The order of the levels of an attractive power law

In the continuum in three dimensions, H = −∇² + V(r) (ħ = 1, mass ½), with V(r) = −1/r^(1/3). A level's label starts with its number of radial nodes plus one. In what order do the lowest levels come, and how short a proof does each step have?

Bounds are rounded outwards (lower ones down, upper ones up), and each staircase's heights away from the curve that it bounds, sometimes with an extra margin. Gaps between levels come from the printed numbers.

At a fixed energy ε, w = √r times the radial function obeys w″ = Qw in the variable ln r, with Q = (ℓ + ½)² + r²(V − ε). By Sturm's theorem its zeros count the sector's levels below ε, and raising Q can only remove zeros. So a staircase above Q can prove that one level is below ε, and a staircase below Q that the next is above. The table lists consecutive levels from a validated integration, with the running number of states, not counting spin. It then gives the gap to the next level, between the middles of their intervals and relative to the lower one's binding energy, a separating ε, and the fewest steps found for the two staircases, with at most 60 each and round radii.

level | E between | states | gap | ε | steps
1s | −0.5498 and −0.5497 | 1 | 22% | −0.47 | 5 + 3
1p | −0.4288 and −0.4287 | 4 | 6.1% | −0.42 | 17 + 13
2s | −0.4025 and −0.4024 | 5 | 8.5% | −0.378 | 11 + 6
1d | −0.3681 and −0.3680 | 10 | 4.0% | −0.361 | 13 + 18
2p | −0.3534 and −0.3533 | 13 | 4.3% | −0.346 | 23 + 31
3s | −0.33816 and −0.33815 | 14 | 2.5% | −0.332 | 43 + 19
1f | −0.32965 and −0.32964 | 21 | 3.0% | −0.325 | 14 + 19
2d | −0.31982 and −0.31981 | 26 | 3.1% | −0.315 | 24 + 30
3p | −0.30984 and −0.30983 | 29 | – | – | –

Two of these pairs of staircases are written out below. On a step of height ±k², let a be k times its length in ln r. Then y = w′/w becomes k(y + k tanh a)/(k + y tanh a) for +k², and k(y − k tan a)/(k + y tan a) for −k². A finite first step starts w at y = k, and the last step adds a zero if it's entered with y < −k. A wall is an infinitely high step, which starts w at zero or ends the count. Each row gives the radius where a step ends, its height (proved in interval arithmetic), a, the new y and the zeros so far. The proof itself uses unrounded a and y.

For 1p < −0.42, Q = 2.25 − r^(5/3) + 0.42r², and a staircase above Q must give at least one zero:
r | height | a | y | zeros
1.65 | 2.26 | – | 1.503 | 0
2.45 | 1.09 | 0.4127 | 1.223 | 0
3.1 | 0.32 | 0.1331 | 1.009 | 0
3.7 | −0.3 | 0.09691 | 0.8107 | 0
4.3 | −0.85 | 0.1386 | 0.6077 | 0
4.9 | −1.35 | 0.1518 | 0.3981 | 0
5.7 | −1.8 | 0.2029 | 0.1151 | 0
6.7 | −2.29 | 0.2446 | −0.2578 | 0
8.9 | −2.7 | 0.4666 | −1.178 | 0
9.9 | −2.23 | 0.1590 | −1.623 | 0
11 | −1.33 | 0.1215 | −2.130 | 0
12 | −0.16 | 0.03480 | −2.633 | 0
13.5 | 2.26 | 0.1771 | −3.418 | 0
15 | 5.52 | 0.2475 | −4.401 | 0
17.5 | 12.92 | 0.5541 | −6.758 | 0
23 | 38.42 | 1.694 | 50.55 | 1
∞ | wall | – | – | 1

For 2s > −0.42, Q = 0.25 − r^(5/3) + 0.42r², and a staircase below Q must give at most one zero:
r | height | a | y | zeros
0.28 | 0.16 | – | 0.4000 | 0
0.59 | −0.02 | 0.1054 | 0.2964 | 0
0.95 | −0.29 | 0.2565 | 0.1355 | 0
1.3 | −0.59 | 0.2409 | −0.05097 | 0
1.7 | −0.96 | 0.2628 | −0.3191 | 0
2.2 | −1.44 | 0.3094 | −0.7679 | 0
2.8 | −2.02 | 0.3428 | −1.580 | 0
3.6 | −2.77 | 0.4183 | −4.012 | 0
11 | −4.88 | 2.467 | −0.9167 | 1
13 | −3.34 | 0.3053 | −1.773 | 1
15 | −0.65 | 0.1154 | −2.505 | 1
18 | 3.51 | 0.3416 | −3.371 | 1
∞ | 12.7 | – | k ≈ 3.564 | 1

For 2s < −0.378, Q = 0.25 − r^(5/3) + 0.378r², and a staircase above Q must give at least two zeros:
r | height | a | y | zeros
0.84 | 0.26 | – | 0.5099 | 0
1.4 | −0.23 | 0.2450 | 0.3081 | 0
1.95 | −0.76 | 0.2889 | 0.04437 | 0
2.55 | −1.35 | 0.3117 | −0.3260 | 0
3.4 | −2.05 | 0.4119 | −1.057 | 0
7.8 | −3.06 | 1.453 | 3.864 | 1
13.5 | −7.39 | 1.491 | −1.606 | 1
16.5 | −3.77 | 0.3896 | −3.639 | 1
20 | 4.09 | 0.3890 | −8.668 | 1
29 | 44.42 | 2.476 | 7.427 | 2
∞ | wall | – | – | 2

For 1d > −0.378, Q = 6.25 − r^(5/3) + 0.378r², and a staircase below Q must give no zeros:
r | height | a | y | zeros
4.4 | 1.75 | – | 1.323 | 0
6.1 | −0.05 | 0.07305 | 0.9118 | 0
7.7 | −1.37 | 0.2726 | 0.4800 | 0
16.5 | −2.43 | 1.188 | −1.922 | 0
21.5 | 2.22 | 0.3944 | −2.641 | 0
∞ | 14.74 | – | k ≈ 3.839 | 0